The order of the low levels of two electrons on five charges 3/4 (trigonal bipyramid, R = 2.5 bohr)

Two electrons move in the continuum around fixed point charges: X(1) and X(2) are the poles of a trigonal bipyramid with every edge R, and X(3), X(4) and X(5) go round its equator, where R = 2.5. In atomic units Ĥ = h₁ + h₂ + 1/r₁₂, with h = −∇²/2 − (3/4)/r_X(1) − (3/4)/r_X(2) − (3/4)/r_X(3) − (3/4)/r_X(4) − (3/4)/r_X(5). Energies omit the Coulomb energy among the centres, 9·(9/16)/2.5 + (9/16)/4.082 ≈ 2.163. The point group is D3h, with X(1) at (0, 0, 2.04) and X(3) at (1.44, 0, 0) and the others placed by symmetry. Levels are numbered 1¹A₁′, 2¹A₁′, … in each sector. How much of their order can be proved?

Bounds are rounded outwards (lower ones down, upper ones up). Gaps come from the printed numbers.

The states of h below −0.33 are counted by the eigenvalues above 1 of its Birman–Schwinger kernel. Expanding that in 1425 Sturmians, with a bound on the rest, shows that eigenvalue number 30 is at most 0.961, so there are only 29: 6×a₁′ + 4×a₂″ + 6×e′ + 3×e″ + a₂′. Gaussian orbitals |i⟩ approximate those, and 2×a₁′ + e″ + e′ more allow for correlation. Bounds on their residuals prove h ≥ Σ eᵢ|i⟩⟨i| − 0.33(1 − P), where P projects on all 35. These are the main ones used below, with their radius about the centre of charge, their mean inverse distance from each kind of centre (which shows where they sit) and their e:

orbital | √⟨r²⟩ | ⟨1/r_X(1)⟩ | ⟨1/r_X(3)⟩ | e
1a₁′ | 1.73 | 0.49 | 0.61 | −1.6943
1a₂″ | 2.39 | 0.63 | 0.42 | −1.2568
1e′ | 2.26 | 0.38 | 0.58 | −1.1813
2a₁′ | 2.89 | 0.56 | 0.40 | −0.9271
3a₁′ | 3.6 | 0.31 | 0.34 | −0.7743
1e″ | 3.5 | 0.34 | 0.33 | −0.7060
2e′ | 3.5 | 0.29 | 0.37 | −0.6995
2a₂″ | 4.8 | 0.29 | 0.25 | −0.6014
3e′ | 4.8 | 0.24 | 0.28 | −0.5881

Without repulsion a configuration has its bare energy, the sum of its e. A state with an electron outside P is only known to lie above −1.6943 − 0.33 = −2.0243, a ceiling on every bound from these orbitals. Bazley's projection restores part of the repulsion: by Cauchy–Schwarz, 1/r₁₂ is at least the operator that is (Q r₁₂ Q)⁻¹ on a set Q of configurations and 0 elsewhere, so that replacement lowers every level. Here Q holds all 1225 products, and the true Ĥ in the same space gives upper bounds (22 s). Each gap is relative to the level's distance below the one-electron ion at −1.694.

level | leading configuration (uncertified) | its bare energy | lower | upper | gap
1¹A₁′ | (1a₁′)² 94% | −1.6943 − 1.6943 = −3.3886 | −2.903 | −2.884 | 1.6%
1³A₂″ | 1a₁′ 1a₂″ 97% | −1.6943 − 1.2568 = −2.9511 | −2.613 | −2.604 | 0.99%
1³E′ | 1a₁′ 1e′ 97% | −1.6943 − 1.1813 = −2.8756 | −2.521 | −2.511 | 1.2%
1¹A₂″ | 1a₁′ 1a₂″ 92% | −1.6943 − 1.2568 = −2.9511 | −2.493 | −2.465 | 3.6%
1¹E′ | 1a₁′ 1e′ 88% | −1.6943 − 1.1813 = −2.8756 | −2.409 | −2.381 | 4.1%
1³A₁′ | 1a₁′ 2a₁′ 93% | −1.6943 − 0.9271 = −2.6214 | −2.295 | −2.281 | 2.4%
2¹A₁′ | 1a₁′ 2a₁′ 68% | −1.6943 − 0.9271 = −2.6214 | −2.294 | −2.280 | 2.4%
2³A₁′ | 1a₁′ 3a₁′ 90% | −1.6943 − 0.7743 = −2.4686 | −2.192 | −2.183 | 1.8%
3¹A₁′ | 1a₁′ 3a₁′ 76% | −1.6943 − 0.7743 = −2.4686 | −2.174 | −2.161 | 2.8%
1¹E″ | 1a₁′ 1e″ 57% | −1.6943 − 0.7060 = −2.4003 | −2.151 | −2.145 | 1.3%
2¹E′ | 1a₁′ 2e′ 76% | −1.6943 − 0.6995 = −2.3938 | −2.122 | −2.114 | 1.9%
1³E″ | 1a₁′ 1e″ 89% | −1.6943 − 0.7060 = −2.4003 | −2.118 | −2.110 | 1.9%
2³E′ | 1a₁′ 2e′ 88% | −1.6943 − 0.6995 = −2.3938 | −2.109 | −2.100 | 2.2%
2³E″ | 1a₂″ 1e′ 95% | −1.2568 − 1.1813 = −2.4381 | −2.099 | −2.088 | 2.8%
4¹A₁′ | (1a₂″)² 56% | −1.2568 − 1.2568 = −2.5136 | −2.084 | −2.056 | 7.7%
2³A₂″ | 1a₁′ 2a₂″ 89% | −1.6943 − 0.6014 = −2.2957 | −2.077 | −2.068 | 2.4%
2¹A₂″ | 1a₁′ 2a₂″ 79% | −1.6943 − 0.6014 = −2.2957 | −2.066 | −2.051 | 4.2%
3³E′ | 1a₁′ 3e′ 86% | −1.6943 − 0.5881 = −2.2824 | −2.060 | −2.051 | 2.5%
3¹E′ | 1a₁′ 3e′ 74% | −1.6943 − 0.5881 = −2.2824 | −2.049 | −2.033 | 4.7%
2¹E″ | 1a₂″ 1e′ 49% | −1.2568 − 1.1813 = −2.4381 | −2.047 | −2.030 | 5.1%

The same calculation puts every other level at −2.025 or above, so exactly 6·1 + 5·2 + 4·3 + 5·6 = 58 states lie lower, counting each level's spin and spatial degeneracy. The proved order is 1¹A₁′ < 1³A₂″ < 1³E′ < 1¹A₂″ < 1¹E′ < {1³A₁′, 2¹A₁′} < 2³A₁′ < 3¹A₁′ < 1¹E″ < {2¹E′, 1³E″} < 2³E′ < 2³E″ < {4¹A₁′, 2³A₂″, 2¹A₂″, 3³E′} < {3¹E′, 2¹E″}, with chains of overlapping enclosures in braces. Within braces, 2³A₂″ lies below 2¹A₂″ and 3³E′. Repulsion puts 2³E′ below 4¹A₁′, although 1a₁′ 2e′ starts 0.1198 above (1a₂″)².

Separate Temple–Lehmann bounds with correlated Gaussians narrow 1¹A₁′ to [−2.88846985, −2.88846001], 1³A₂″ to [−2.6062011, −2.6061896] and 1³E′ to [−2.5136330, −2.5135928].

Where one configuration makes up at least half of both a triplet and a singlet of the same symmetry, the best of these enclosures test Hund's rule. The means are those of the pure configuration in each spin:

configuration | levels | ⟨r₁₂⟩ | ⟨1/r₁₂⟩ | singlet − triplet | lower level
1a₁′ 1a₂″ | 1³A₂″, 1¹A₂″ | 3.13, 2.34 | 0.363, 0.549 | [0.1131896, 0.1412011] | triplet
1a₁′ 1e′ | 1³E′, 1¹E′ | 2.99, 2.28 | 0.381, 0.574 | [0.1045928, 0.1326330] | triplet
1a₁′ 2a₁′ | 1³A₁′, 2¹A₁′ | 3.18, 3.06 | 0.360, 0.447 | [−0.013, 0.015] | undecided
1a₁′ 3a₁′ | 2³A₁′, 3¹A₁′ | 3.80, 3.71 | 0.305, 0.367 | [0.009, 0.031] | triplet
1a₁′ 1e″ | 1³E″, 1¹E″ | 3.67, 3.62 | 0.317, 0.347 | [−0.041, −0.027] | singlet
1a₁′ 2e′ | 2³E′, 2¹E′ | 3.63, 3.58 | 0.322, 0.354 | [−0.022, −0.005] | singlet
1a₁′ 2a₂″ | 2³A₂″, 2¹A₂″ | 4.82, 4.78 | 0.246, 0.274 | [0.002, 0.026] | triplet
1a₁′ 3e′ | 3³E′, 3¹E′ | 4.76, 4.73 | 0.250, 0.279 | [0.002, 0.027] | triplet